Exactly solvable pieces for the spin-1/2 Heisenberg model on a bond-depleted dice lattice, J = (1, 2/3, 1/3, 1)

Spins 1/2 sit on an infinite dice lattice with 2/9 of its bonds removed. Its 2D cell has nine sites (A1, A2, B1, B2, C1 to C4, D), and C2(1,−1) is C2 shifted by (1,−1) cells. Each cell's 14 bonds form four symmetry classes:
class 1, J₁ = 1: A1–B1, A1–B2, A2–B1, A2–B2 (making squares)
class 2, J₂ = 2/3: A1–C2(1,−1), A1–C3(0,−1), A2–C1(−1,1), A2–C4(0,1) (making three-site paths)
class 3, J₃ = 1/3: A1–C1, A1–C4, A2–C2, A2–C3 (making three-site paths)
class 4, J₄ = 1: B1–D(1,0), B2–D (making three-site paths)
H = Σ J Sᵢ·Sⱼ counts each bond once, with ħ = 1. Bound the ground-state energy per site, e.

Decimal bounds are rounded outwards (lower ones down, upper ones up). Gaps and percentages come from the printed numbers.

Let cₖ be the mean of ⟨S·S⟩ over class k. The classes have 4/9, 4/9, 4/9 and 2/9 bonds per site, so e = (4/9)c₁ + (8/27)c₂ + (4/27)c₃ + (2/9)c₄. An operator inequality on a small piece, averaged over its symmetry copies, constrains c₁, c₂, c₃ and c₄ in any state. Minimizing e under such constraints gives a lower bound. A piece's sites are numbered as listed, and a sum of spins shares its letter with its quantum number.

Single bonds allow −3/4 ≤ c₁, c₂, c₃, c₄ ≤ 1/4, so e ≥ −5/6, with the optimum c = (−3/4, −3/4, −3/4, −3/4).

Stars.
(a) On the two-arm star {D, B2, B1(−1,0)}, K = S₂+S₃ and T = S₁+K give S₁·K = (1/2)T(T+1) − (1/2)K(K+1) − 3/8, with minimum −1 at (K, T) = (1, 1/2) (next 0 at (0, 1/2), then 1/2 at (1, 3/2)). Its two bonds of class 4 give 2c₄ ≥ −1, which the last optimum's −3/2 violates.
(b) On the three-arm star {B1, A1, A2, D(1,0)}, K = S₂+S₃+S₄ and T = S₁+K give S₁·K = (1/2)T(T+1) − (1/2)K(K+1) − 3/8, with minimum −5/4 at (K, T) = (3/2, 1) (next −3/4 at (1/2, 0), then 1/4 at (1/2, 1)). Its bonds 1–2, 1–3 (class 1) and 1–4 (class 4) give 2c₁ + c₄ ≥ −5/4, which the last optimum's −9/4 violates.
(c) On the four-arm star {A1, B1, B2, C3(0,−1), C2(1,−1)}, K = S₂+S₃+S₄+S₅ and T = S₁+K give S₁·K = (1/2)T(T+1) − (1/2)K(K+1) − 3/8, with minimum −3/2 at (K, T) = (2, 3/2) (next −1 at (1, 1/2), then 0 at (0, 1/2)). Its bonds 1–2, 1–3 (class 1) and 1–4, 1–5 (class 2) give 2c₁ + 2c₂ ≥ −3/2, which the last optimum's −3 violates.
(d) On the six-arm star {A1, B1, B2, C1, C4, C3(0,−1), C2(1,−1)}, K = S₂+…+S₇ and T = S₁+K give S₁·K = (1/2)T(T+1) − (1/2)K(K+1) − 3/8, with minimum −2 at (K, T) = (3, 5/2) (next −3/2 at (2, 3/2), then −1 at (1, 1/2)). Its bonds 1–2, 1–3 (class 1), 1–6, 1–7 (class 2) and 1–4, 1–5 (class 3) give 2c₁ + 2c₂ + 2c₃ ≥ −2, which the last optimum's −9/2 violates.
By (a), (b), (c) and (d), e = (2/27)(2c₄) + (2/27)(2c₁ + c₄) + (2/27)(2c₁ + 2c₂) + (2/27)(2c₁ + 2c₂ + 2c₃) ≥ −2/27 − 5/54 − 1/9 − 4/27 = −23/54, now at c = (−3/8, −3/8, −1/4, −1/2).

Complete multipartite pieces.
(e) On the square {A1, A2, B1, B2} (opposite corners first), K = S₁+S₂, L = S₃+S₄ and T = K+L give K·L = (1/2)T(T+1) − (1/2)L(L+1) − (1/2)K(K+1), with minimum −2 at (K, L, T) = (1, 1, 0) (next −1 at (1, 1, 1)). Its four bonds of class 1 give 4c₁ ≥ −2, which the last optimum's −3/2 satisfies.
They gain nothing, as c = (−3/8, −3/8, −1/4, −1/2) still satisfies both inequalities kept for these pieces. The other is 2c₂ + 2c₃ ≥ −2, from equal weights on the square {A1, A2(0,−1), C4, C3(0,−1)} (opposite corners first).

Trial states give upper bounds.
Put B1, B2, C1, C2, C3 and C4 down and A1, A2 and D up in every cell. Then 4 of 4, 4 of 4, 4 of 4 and 2 of 2 bonds are antiparallel, so c = (−1/4, −1/4, −1/4, −1/4) and e ≤ −5/18 < −0.2777.
On each antiparallel bond of class 1, 2 or 4, with i up and j down, now apply exp(−2iθ SˣᵢSʸⱼ), and write s = sin θ, u = cos θ. These gates commute, and a partner of spin S shortens a site's mean spin by u^(2S). Summing 2S over a site's partners gives m = 4 (A1, A2), 3 (B1, B2), 1 (C1, C2, C3, C4) and 2 (D). With g = uᵐ⁻¹, a gated bond's ⟨S·S⟩ is multiplied by gᵢgⱼ + s(gᵢ + gⱼ), and any other's by u^(2S) for each partner that its ends don't share:
  c₁ = −(1/4)u⁵ − (1/4)su² − (1/4)su³
  c₂ = −(1/4)u³ − (1/4)s − (1/4)su³
  c₃ = −(1/4)u⁵
  c₄ = −(1/4)u³ − (1/4)su − (1/4)su²
At s = 0.33, c ≈ (−0.3303, −0.3622, −0.1874, −0.3617) and e ≤ −0.3622.
Or isolate the two-arm stars {A1, C3(0,−1), C2(1,−1)} and {A2, C4(0,1), C1(−1,1)} and the two-arm star {D(1,0), B1, B2(1,0)}, repeated in every cell. Rotation-averaged ground states make all other bonds vanish. On {A1, C3(0,−1), C2(1,−1)}, K = S₂+S₃ and T = S₁+K give (2/3)S₁·K = (1/3)T(T+1) − (1/3)K(K+1) − 1/4, with minimum −2/3 at (K, T) = (1, 1/2). On {D(1,0), B1, B2(1,0)}, the levels are those of (a). So e ≤ (−2 × 2/3 − 1)/9 = −7/27 < −0.2592.

Each row keeps the pieces above it, except in the last column. Gaps run from the exact fractions above to the −0.3622 of the gated state, relative to its magnitude.
pieces added | inequalities kept for these pieces (the strongest for each left side) | e ≥ | gap | e ≥ from these and single bonds
single bonds | 8 | −0.8334 | 130% | −0.8334
stars | 19 | −0.4260 | 18% | −0.4260
complete multipartite pieces | 2 | −0.4260 | 18% | −0.6482
The last column also rests on:
  for complete multipartite pieces, e = (4/27)c₂ + (2/9)c₄ + (1/9)(4c₁) + (2/27)(2c₂ + 2c₃) ≥ −1/9 − 1/6 − 2/9 − 4/27 = −35/54
Of the inequalities kept in all rows together, 15 aren't printed above, as no bound in the table needs them.

So −0.4260 ≤ e ≤ −0.3622. The gated state leaves slack 0.2766 in (a), 0.2277 in (b), 0.1150 in (c) and 0.2402 in (d). Multiplied by 2/27, 2/27, 2/27 and 2/27, that is 32%, 26%, 13% and 28% of the gap of 0.0638 (99% in all, owing to rounding). With e ≤ −0.3622, single bonds and the lettered inequalities force −0.500 ≤ c₁ ≤ 0.028; c₂ ≤ 0.056; −0.681 ≤ c₃ ≤ 0.181; −0.500 ≤ c₄ ≤ −0.129.

Varying J₄ alone needs no new inequality. The bound is then a broken line:
J₄ | optimal c | e ≥
0 to 1/3 | (−1/2, −1/4, −1/4, −1/4) | −1/3 − (1/18)J₄
1/3 to 2 | (−3/8, −3/8, −1/4, −1/2) | −17/54 − (1/9)J₄